Exactly solvable pieces for the spin-2 Heisenberg model on a modulated square lattice, J = (1, 1/3, 1/4)

Spins 2 sit on an infinite square lattice with a periodic pattern of couplings. Its 2D cell has six sites (A1, A2, B, C1, C2, D), and B(−1,0) is B shifted by (−1,0) cells. Each cell's twelve bonds form three symmetry classes:
class 1, J₁ = 1: A1–B, A1–B(−1,0), A2–B, A2–B(1,0) (making one-dimensional strands)
class 2, J₂ = 1/3: A1–C1, A1–C1(−1,0), A2–C2, A2–C2(1,0) (making chains)
class 3, J₃ = 1/4: C1–D(0,−1), C1–D(−1,−1), C2–D, C2–D(−1,0) (making one-dimensional strands)
H = Σ J Sᵢ·Sⱼ counts each bond once, with ħ = 1. Bound the ground-state energy per site, e.

Decimal bounds are rounded outwards (lower ones down, upper ones up). Gaps and percentages come from the printed numbers.

Let cₖ be the mean of ⟨S·S⟩ over class k. The classes have 2/3, 2/3 and 2/3 bonds per site, so e = (2/3)c₁ + (2/9)c₂ + (1/6)c₃. An operator inequality on a small piece, averaged over its symmetry copies, constrains c₁, c₂ and c₃ in any state. Minimizing e under such constraints gives a lower bound. A piece's sites are numbered as listed, and a sum of spins shares its letter with its quantum number.

Single bonds allow −6 ≤ c₁, c₂, c₃ ≤ 4, so e ≥ −19/3, with the optimum c = (−6, −6, −6).

Stars.
(a) On the four-arm star {B, A1, A2, A1(1,0), A2(−1,0)}, K = S₂+S₃+S₄+S₅ and T = S₁+K give S₁·K = (1/2)T(T+1) − (1/2)K(K+1) − 3, with minimum −18 at (K, T) = (8, 6) (next −16 at (7, 5), then −14 at (6, 4)). Its four bonds of class 1 give 4c₁ ≥ −18, which the last optimum's −24 violates.
(b) The four-arm star {A1, B, C1, B(−1,0), C1(−1,0)} has the levels of (a). Its bonds 1–2, 1–4 (class 1) and 1–3, 1–5 (class 2) give 2c₁ + 2c₂ ≥ −18, which the last optimum's −24 violates.
(c) The four-arm star {D, C2, C1(0,1), C2(1,0), C1(1,1)} has the levels of (a). Its four bonds of class 3 give 4c₃ ≥ −18, which the last optimum's −24 violates.
By (a), (b) and (c), e = (1/9)(4c₁) + (1/9)(2c₁ + 2c₂) + (1/24)(4c₃) ≥ −2 − 2 − 3/4 = −19/4, now at c = (−9/2, −9/2, −9/2).

Complete multipartite pieces.
(d) On the square {A1, A1(1,0), B, C1} (opposite corners first), K = S₁+S₂, L = S₃+S₄ and T = K+L give K·L = (1/2)T(T+1) − (1/2)L(L+1) − (1/2)K(K+1), with minimum −20 at (K, L, T) = (4, 4, 0) (next −19 at (4, 4, 1)). Its bonds 1–3, 2–3 (class 1) and 1–4, 2–4 (class 2) give 2c₁ + 2c₂ ≥ −20, which the last optimum's −18 satisfies.
They gain nothing, as c = (−9/2, −9/2, −9/2) still satisfies all 4 inequalities kept for these pieces. The others aren't listed here.

Trial states give upper bounds.
Put B, C1 and C2 down and A1, A2 and D up in every cell. Then 4 of 4, 4 of 4 and 4 of 4 bonds are antiparallel, so c = (−4, −4, −4) and e ≤ −38/9 < −4.2222.
On each antiparallel bond, with i up and j down, now apply exp(−2iθ SˣᵢSʸⱼ), and write s = sin θ, u = cos θ. These gates commute, and a partner of spin S shortens a site's mean spin by u^(2S). Summing 2S over a site's partners gives m = 16. With g = uᵐ⁻¹, a gated bond's ⟨S·S⟩ is multiplied by gᵢgⱼ + s(gᵢ + gⱼ):
  c₁ = −4u³⁰ − 8su¹⁵
  c₂ = −4u³⁰ − 8su¹⁵
  c₃ = −4u³⁰ − 8su¹⁵
At s = 0.06, c ≈ (−4.25655, −4.25655, −4.25655) and e ≤ −4.4930.

Each row keeps the pieces above it, except in the last column. Gaps run from the exact fractions above to the −4.4930 of the gated state, relative to its magnitude.
pieces added | inequalities kept for these pieces (the strongest for each left side) | e ≥ | gap | e ≥ from these and single bonds
single bonds | 6 | −6.3334 | 41% | −6.3334
stars | 9 | −4.7500 | 5.7% | −4.7500
complete multipartite pieces | 4 | −4.7500 | 5.7% | −5.2778
The last column also rests on:
  4c₁ ≥ −20, from equal weights on the square {A1, A2(−1,0), B, B(−1,0)} (opposite corners first)
  2c₂ + 2c₃ ≥ −20, from equal weights on the square {A1, D(−1,−1), C1, C1(−1,0)} (opposite corners first)
  for complete multipartite pieces, e = (1/36)(2c₁ + 2c₂) + (11/72)(4c₁) + (1/12)(2c₂ + 2c₃) ≥ −5/9 − 55/18 − 5/3 = −95/18
Of the inequalities kept in all rows together, seven aren't printed above, as no bound in the table needs them.

So −4.7500 ≤ e ≤ −4.4930. The gated state leaves slack 0.9738 in (a), 0.9738 in (b) and 0.9738 in (c). Multiplied by 1/9, 1/9 and 1/24, that is 42%, 42% and 16% of the gap of 0.2570. With e ≤ −4.4930, single bonds and the lettered inequalities force −4.500 ≤ c₁ ≤ −3.921; −5.079 ≤ c₂ ≤ −3.343; −4.500 ≤ c₃ ≤ −2.958.